Moment hierarchy for the spin-1/2 Heisenberg model on a four-coordinated trigonal net, J = (1, 0.2)

Spins 1/2 sit on an infinite four-coordinated trigonal net. Its 3D cell has six sites (A1 to A6), and A2(0,0,−1) is A2 shifted by (0,0,−1) cells. Each cell's twelve bonds form two symmetry classes:
class 1, J₁ = 1: A1–A2, A1–A2(0,0,−1), A3–A4, A3–A4(0,0,1), A5–A6, A5–A6(0,0,−1) (making chains)
class 2, J₂ = 0.2: A1–A4(0,−1,2), A1–A5(0,−1,−1), A2–A3, A2–A6(1,0,1), A3–A6(1,0,−2), A4–A5 (making chains)
H = Σ J Sᵢ·Sⱼ counts each bond once, with ħ = 1. Bound the ground-state energy per site, e.

Bounds and proved ranges are rounded outwards (lower ends down, upper ends up), and a tiny safety margin can shift even round values. Gaps and percentages come from the printed numbers.

Let c₁, c₂ be the means of ⟨S·S⟩ over each class. Then e = c₁ + 0.2 c₂. Squares give a first bound. Their four-spin terms cancel by S×S = iS, and an unbonded pair is given its extreme S·S.
Let S be A1's spin, and L₁ the sum over A2, A2(0,0,−1) and L₂ the sum over A4(0,−1,2), A5(0,−1,−1). For U = −2.09 S − 0.5 L₁ − 0.08 L₂ + iS×(L₁ + 0.16 L₂) and V = 1.04 + S·(L₁ + 0.16 L₂),
  0 ≤ U†·U + V² = 4.357675 + 6.35 S·L₁ + 1.2848 S·L₂ + L₁² + 0.32 L₁·L₂ + 0.0256 L₂².
On average S·L₁ = 2c₁, S·L₂ = 2c₂, L₁² ≤ 2, L₁·L₂ ≤ 1 and L₂² ≤ 2, so 12.7 c₁ + 2.5696 c₂ ≥ −6.728875.
Multiplying by 0.07874 gives e ≥ −0.52984 + R, with the remainder R = 0.000002 c₁ − 0.00234 c₂ (rounded away from zero). Since c₁ ≥ −3/4 and c₂ ≤ 1/4, R ≥ −0.00059. So e ≥ −0.5305.

Any state bounds e from above. These repeat a unit along the given cell vectors, perhaps with commuting or disjoint gates on top, so that interval arithmetic can evaluate them on the infinite lattice.
optimized unit | repeated by | e ≤
six unentangled spins | (1,0,0) (0,1,0) (0,0,1) | −0.275 + 10⁻⁶
six spins with 12 commuting gates exp(−iθSᶻSᶻ), one a bond, in local axes | (1,0,0) (0,1,0) (0,0,1) | −0.4193
one 16-site and one 8-site cluster | (1,0,0) (0,1,0) (0,0,4) | −0.4266
one 16-site and one 8-site cluster joined by three 4-site gates | (1,0,1) (0,1,1) (0,0,4) | −0.4445

The matrix ⟨P†Q⟩ over any list of operators is positive semidefinite in every state. A ground state averaged over symmetries keeps its energy, so entries can be equated under translations and 12 point operations, and many vanish or coincide by spin symmetries and time reversal. Optimizing over the remaining entries, or moments, is a semidefinite program, whose dual certificate is verified in interval arithmetic. The list is centred on A1, with 1 included, and reach is the sum of an operator's sites' distances from the centre, in bonds. For example, with A1, A2, A5(0,−1,−1) as sites 0 to 2, the matrix's real part, summed over components, includes
P \ Q | S₀ | S₁ | S₂ | iS₀×S₁ | iS₀×S₂
S₀ | 3/4 | c₁ | c₂ | −c₁ | −c₂
S₁ | c₁ | 3/4 | ⟨S₁·S₂⟩ | c₁ | 0
S₂ | c₂ | ⟨S₁·S₂⟩ | 3/4 | 0 | c₂
iS₀×S₁ | −c₁ | c₁ | 0 | 3/8 − (1/2)c₁ | (1/2)⟨S₁·S₂⟩
iS₀×S₂ | −c₂ | 0 | c₂ | (1/2)⟨S₁·S₂⟩ | 3/8 − (1/2)c₂

rung | operators added (how many) | moments | e ≥ | relative gap to −0.4445 | uncertified c₁, c₂ | seconds
1 | Sᵢ to reach 1 (5) | 6 | −0.9001 | 102% | −0.75, −0.75 | <0.1
2 | Sᵢ to reach 3 (47) | 129 | −0.8552 | 92% | −0.73, −0.62 | <0.1
3 | Sᵢ·Sⱼ on bonds to reach 3 (16) | 171 | −0.6217 | 40% | −0.57, −0.28 | <0.1
4 | Sᵢ×Sⱼ on bonds to reach 5 (52) | 615 | −0.4840 | 8.9% | −0.45, −0.16 | 0.2
5 | rank-2 SᵢSⱼ on bonds to reach 3 (16) | 615 | −0.4840 | 8.9% | −0.45, −0.16 | 0.2
6 | products of spins two steps apart to reach 2 (54) | 1269 | −0.4793 | 7.8% | −0.45, −0.14 | 0.8
7 | three-spin products to reach 2 (24) | 1386 | −0.4764 | 7.2% | −0.45, −0.13 | 1
8 | Sᵢ to reach 4 (109); Sᵢ×Sⱼ on bonds to reach 8 (145); three-spin products to reach 3 (72) | 4396 | −0.4687 | 5.4% | −0.44, −0.13 | 25
Rank 2 is the symmetric traceless part of the tensor product, and pairs two steps apart get all three products. Three-spin products live on connected triples, as Sᵢ(Sⱼ·Sₖ) and Sᵢ·(Sⱼ×Sₖ). The levels of a two-arm star require 2c₁ ≥ −1, but rungs 1, 2 and 3 have −1.50, −1.46 and −1.14. Rung 4 has −0.90.

Starting from rung 7's −0.4764, each group of operators is either dropped or extended by one shell, and the extensions' gains were used to choose rung 8:
operators | e ≥ if dropped | next reach (how many) | moments | e ≥ if extended
Sᵢ | −0.4976 | 4 (109) | 2106 | −0.4739
Sᵢ·Sⱼ on bonds | −0.4765 | 5 (52) | 1758 | −0.4764
Sᵢ×Sⱼ on bonds | −0.4941 | 7 (136) | 3042 | −0.4733
rank-2 SᵢSⱼ on bonds | −0.4764 | 5 (52) | 1758 | −0.4764
products of spins two steps apart | −0.4778 | not run | – | –
three-spin products | −0.4793 | 3 (72) | 1731 | −0.4742
Dropping Sᵢ costs most, 0.0212 or 66% of that rung's gap. Of the extensions that were run, that of Sᵢ×Sⱼ on bonds gains most, 0.0031 or 9.7% of that rung's gap. Adding Sᵢ·Sⱼ on bonds gained 0.2335 at first, but only 0.0001 of that is lost by dropping them now.

Rung 8 raises the −0.5305 worked out above to −0.4687, with a separate certificate that isn't printed. So −0.4687 ≤ e ≤ −0.4445, which is 0.1695 to 0.1937 below the unentangled state's −0.275. Diagonalizing 18 sites with periods (1,0,0) (0,1,0) (0,0,3) gives an uncertified −0.4749, which the lower bound rules out for the infinite lattice. Minimizing and maximizing a mean under rung 7 and e ≤ −0.4445 bounds it too.
symmetry-averaged mean | rung 8, uncertified | best trial state | proved range
c₁ | −0.443 | −0.436 | −0.459 to −0.390
c₂ | −0.129 | −0.042 | −0.270 to 0.067
S·S on A1–A1(0,0,1) (2 steps) | 0.193 | not run | 0.089 to 0.243
S·S on A1–A3 (2 steps) | 0.095 | not run | −0.103 to 0.177
S·S on A1–A5(0,−1,0) (3 steps) | −0.079 | not run | −0.206 to 0.136
S·S on A1–A2(0,0,1) (3 steps) | −0.163 | not run | −0.322 to 0.054
S·S on A1–A4(0,−1,0) (4 steps) | −0.031 | not run | not run

At other values of J₂, rung 7 and a state with commuting gates, its repeating unit and angles chosen afresh for each row, give these bounds, beside the rung's uncertified means:
J₂ | e ≥ | e ≤ | relative gap | c₁ | c₂ | S·S on A1–A1(0,0,1)
−0.4 | −0.5043 | −0.4643 | 8.6% | −0.44 | 0.15 | 0.20
−0.2 | −0.4771 | −0.4325 | 10% | −0.45 | 0.12 | 0.20
0 | −0.4590 | −0.4045 | 13% | −0.46 | 0.00 | 0.21
0.4 | −0.5077 | −0.4379 | 16% | −0.43 | −0.19 | 0.19
0.6 | −0.5526 | −0.4604 | 20% | −0.40 | −0.26 | 0.17
1 | −0.6743 | −0.5232 | 29% | −0.33 | −0.34 | 0.15